Energy bounds for the spin-1 Heisenberg chain with nickel-mean bonds

An infinite chain has spins Sₙ of length 1 (ħ = 1). A bond of type A adds −Sₙ·Sₙ₊₁ to H, and one of type B adds Sₙ·Sₙ₊₁. Each site adds 0.5 (Sᶻₙ)². The letters are those of the infinite word that A → ABBB, B → A generates. Bound the ground-state energy per site, e.

Bounds are rounded outwards (lower ones down, upper ones up). Gaps come from the printed bounds.

The word begins ABBBAAAABBBABBBABBBABBBA. The letter counts transform by [[1, 1], [3, 0]], with leading eigenvalue (1 + √13)/2, so A and B have frequencies (−1 + √13)/6 and (7 − √13)/6. Counting longer words in the substituted ones gives theirs likewise. Share each term equally among the windows of three spins that hold it. H is the sum of the windows' operators, so e is at least the mean of their lowest levels.

bonds | frequency | operator | lowest level
AA | (−5 + 2√13)/9 | −0.5 S₁·S₂ − 0.5 S₂·S₃ + (1/6) (Sᶻ₁)² + (1/6) (Sᶻ₂)² + (1/6) (Sᶻ₃)² | −0.8199
AB | (7 − √13)/18 | −0.5 S₁·S₂ + 0.5 S₂·S₃ + (1/6) (Sᶻ₁)² + (1/6) (Sᶻ₂)² + (1/6) (Sᶻ₃)² | −1.0995
BA | (7 − √13)/18 | 0.5 S₁·S₂ − 0.5 S₂·S₃ + (1/6) (Sᶻ₁)² + (1/6) (Sᶻ₂)² + (1/6) (Sᶻ₃)² | −1.0995
BB | (7 − √13)/9 | 0.5 S₁·S₂ + 0.5 S₂·S₃ + (1/6) (Sᶻ₁)² + (1/6) (Sᶻ₂)² + (1/6) (Sᶻ₃)² | −1.2678

So e ≥ −1.0943.

From above, cut the chain into blocks in symmetrized ground states, so that cut bonds average to zero. For example, open blocks have ground energies −0.732 for A, −1.414 for B, −2.257 for AAA, −2.735 for AAB, −2.998 for ABB, −3.297 for BAB and −3.485 for BBB. Optimized cuts give e ≤ −0.594 for blocks of up to 2 spins, −0.779 for 4, −0.824 for 6, −0.865 for 8 and −0.879 for 10. With up to six, the main blocks are BBBAB (21% of the spins), BABBB (21%) and BBBAA (13%). After 8 substitutions A and B become blocks of 1159 and 508 spins that tile the chain with the frequencies of A and B. On them, matrix-product states of bond dimension 16 have energies of at most −1107.57 and −486.57, so the mean energy over the mean length gives e ≤ −0.956.

In the optimized lower bounds below, each window may pass to the next any operator on their common spins, which can beat the shares printed above. A gap is the distance to −0.956, as a fraction of that bound's depth below the infinite-temperature energy of 1/3.

spins | words | equal shares | gap | optimized | gap | time
3 | 4 | −1.0943 | 11% | −1.066 | 8.5% | 0.3 s
4 | 7 | −1.056 | 7.8% | −1.010 | 4.2% | 1 s
5 | 9 | −1.030 | 5.7% | −0.983 | 2.1% | 18 s

Hence −0.983 ≤ e ≤ −0.956. The lower bound comes from the optimized windows of five spins in this table, by a separate certificate that is not printed.